The 3dσ level of PN²¹⁺ at R = 1 bohr

An electron in ℝ³ has H = −½Δ − 15/r_A − 7/r_B in atomic units, with A and B fixed 1 apart. In ξ = r_A+r_B and η = r_B−r_A, 3dσ has axial angular momentum m = 0, no node in ξ and 2 nodes in η. We enclose the 3dσ eigenvalue E.

Bounds are rounded outwards (lower ones down, upper ones up). Gaps and percentages come from the printed numbers, unless stated otherwise.

At R = 0 the level is the 3d state of charge 22, at −242/9. 1sσ, 2pσ and 3dσ never cross, so at large R they end at −225/2 (n = 1 on A), −225/8 (n = 2 on A) and −49/2 (n = 1 on B), 3dσ with parabolic numbers n₁ = 0, n₂ = 0. The multipole series −49/2 − 15/R estimates −39.5, without proof.

With E = −2p², 2r_Ar_B(H−E) splits into
X = −∂(ξ²−1)∂ + p²(ξ²−1) − 22ξ on ξ > 1 and Y = −∂(1−η²)∂ + p²(1−η²) − 8η on |η| < 1.
Let α be X's lowest eigenvalue, and β Y's third. Both grow with p, and they cancel at the p of 3dσ. So any p and λ with α ≥ λ ≥ −β prove E ≥ −2p², and the reverse inequalities prove the reverse.

For a lower bound take p = 4.29 and λ = −15.2, and put ν = 22/2p = 100/39 and x = 8.58(ξ−1). Expand in Laguerre functions, f = e^(−x/2) Σ cₖLₖ(x). X is the diagonal 17.16(k+1/2) − ν(ν−1) − 22, plus D†D with D = x d/dx + x/2 − 61/39. D†D is a sum of squares that link neighbouring k. Dropping the squares that reach k ≥ 2 can only lower X + 15.2. It leaves a diagonal tail ≥ 32.0 and this form, exact in the proof and rounded here:
−2.231c₀² + 14.93c₁² + (1.564c₀ + c₁)².
Gaussian elimination, here and below on the exact form, gives the pivots 0.216 (c₀), 4.60 (c₁). Each negative one counts an eigenvalue under λ, and with no negative pivot, α ≥ −15.2.

On series Σ (2l+1)uₗPₗ(η) of Legendre polynomials, Y − 15.2 has the form Σ [(2l+1)(l²+l−23.2)uₗ² + 8(l+1)(uₗ−uₗ₊₁)² + 18.4041(l+1)(l+2)(uₗ−uₗ₊₂)²/(2l+3)]. Dropping the squares that reach l ≥ 8 leaves a tail ≥ 48.8 and this symmetric 8×8 band matrix:
l | diagonal | to l+1 | to l+2 | pivot
0 | −2.931 | −8 | −12.27 | −2.93
1 | −17.52 | −16 | −22.08 | 4.32
2 | −2.181 | −24 | −31.55 | −21.6
3 | 40.58 | −32 | −40.90 | 126
4 | 124.9 | −40 | −50.19 | 41.6
5 | 263.2 | −48 | −59.46 | 90.2
6 | 398.6 | −56 | – | 101
7 | 607.5 | – | – | 337
With 2 negative pivots, β ≥ 15.2 and E ≥ −2(4.29)² ≥ −36.81.

For an upper bound keep every square, but set the coefficients with k ≥ 2 or l ≥ 8 to zero, which can only raise α and β. At p = 4.25, λ = −15.2 and ν = 44/17, X + 15.2 gives
−2.411c₀² + 14.59c₁² + (1.588c₀ + c₁)² + (0.5882c₁)²,
which is about −0.87 at (c₀, c₁) = (7, −1), so α < −15.2. Y − 15.2 gives Σ [(2l+1)(l²+l−23.2)uₗ² + 8(l+1)(uₗ−uₗ₊₁)² + 18.0625(l+1)(l+2)(uₗ−uₗ₊₂)²/(2l+3)]:
l | diagonal | to l+1 | to l+2 | pivot
0 | −3.158 | −8 | −12.04 | −3.16
1 | −17.93 | −16 | −21.68 | 2.34
2 | −2.994 | −24 | −30.96 | −47.0
3 | 39.41 | −32 | −40.14 | 97.8
4 | 123.4 | −40 | −49.26 | 31.7
5 | 261.3 | −48 | −58.36 | 27.8
6 | 465.1 | −56 | – | −735
7 | 746.9 | – | – | 872
With 3 negative pivots, β < 15.2 and E < −36.12.

Keeping N Laguerre and L Legendre terms, and tuning p, gives these bounds on E. The spreads are the distances between the two bounds on α, and on β, at the true p.
N | L | α spread | β spread | lower | upper | gap/(−E) | time
0 | 0 | – | – | −287 | none | – | 9 ms
2 | 4 | 0.003 | 6 | −61.0 | −31.9 | 80% | 10 ms
2 | 6 | 0.003 | 1 | −39.7 | −36.1 | 9.9% | 10 ms
2 | 8 | 0.003 | 0.03 | −36.573 | −36.484 | 0.24% | 8 ms
2 | 10 | 0.003 | 0.0002 | −36.4981 | −36.4899 | 0.022% | 6 ms
3 | 10 | 2×10⁻⁶ | 0.0002 | −36.49133 | −36.49077 | 0.0015% | 6 ms
3 | 12 | 2×10⁻⁶ | 6×10⁻⁷ | −36.4908117 | −36.4908060 | 1.6×10⁻⁵% | 8 ms
4 | 14 | 9×10⁻⁹ | 7×10⁻¹⁰ | −36.490806792 | −36.490806768 | 6.6×10⁻⁸% | 7 ms
The first row, with no squares, solves 2p + 11/p − 121/p² = 24. With long cuts but one whole group of squares omitted, the bound is −113 without p²(1−η²) (210% too low), −47.3 without 8(1−η) (30% too low) and −41.0 without D†D (12% too low). The estimate −39.5 was 8.2% too low.

Uncertified, the eigenfunctions of X and Y for 3dσ have ⟨ξ⟩ = 1.142, ⟨ξ²⟩ = 1.324, ⟨η⟩ = 0.317 and ⟨η²⟩ = 0.477. So ⟨1/r_A⟩ = 2(1.142 + 0.317)/(1.324 − 0.477) = 3.45, ⟨1/r_B⟩ = 2(1.142 − 0.317)/(1.324 − 0.477) = 1.95. Their unrounded values give ⟨−½Δ⟩ = 28.9 and, by the virial theorem, dE/dR = 7.6.

Changing the number of η nodes from 2, cuts that reach a gap of 0.01% before rounding give:
level | ξ, η nodes | p | N | L | E
1sσ | 0, 0 | 7.7 | 2 | 11 | [−119.51, −119.50]
2pσ | 0, 1 | 4.5 | 3 | 8 | [−39.950, −39.947]
3dσ | 0, 2 | 4.3 | 3 | 10 | [−36.492, −36.490]
4fσ | 0, 3 | 3.3 | 3 | 10 | [−21.685, −21.684]
5gσ | 0, 4 | 2.4 | 4 | 10 | [−11.538, −11.537]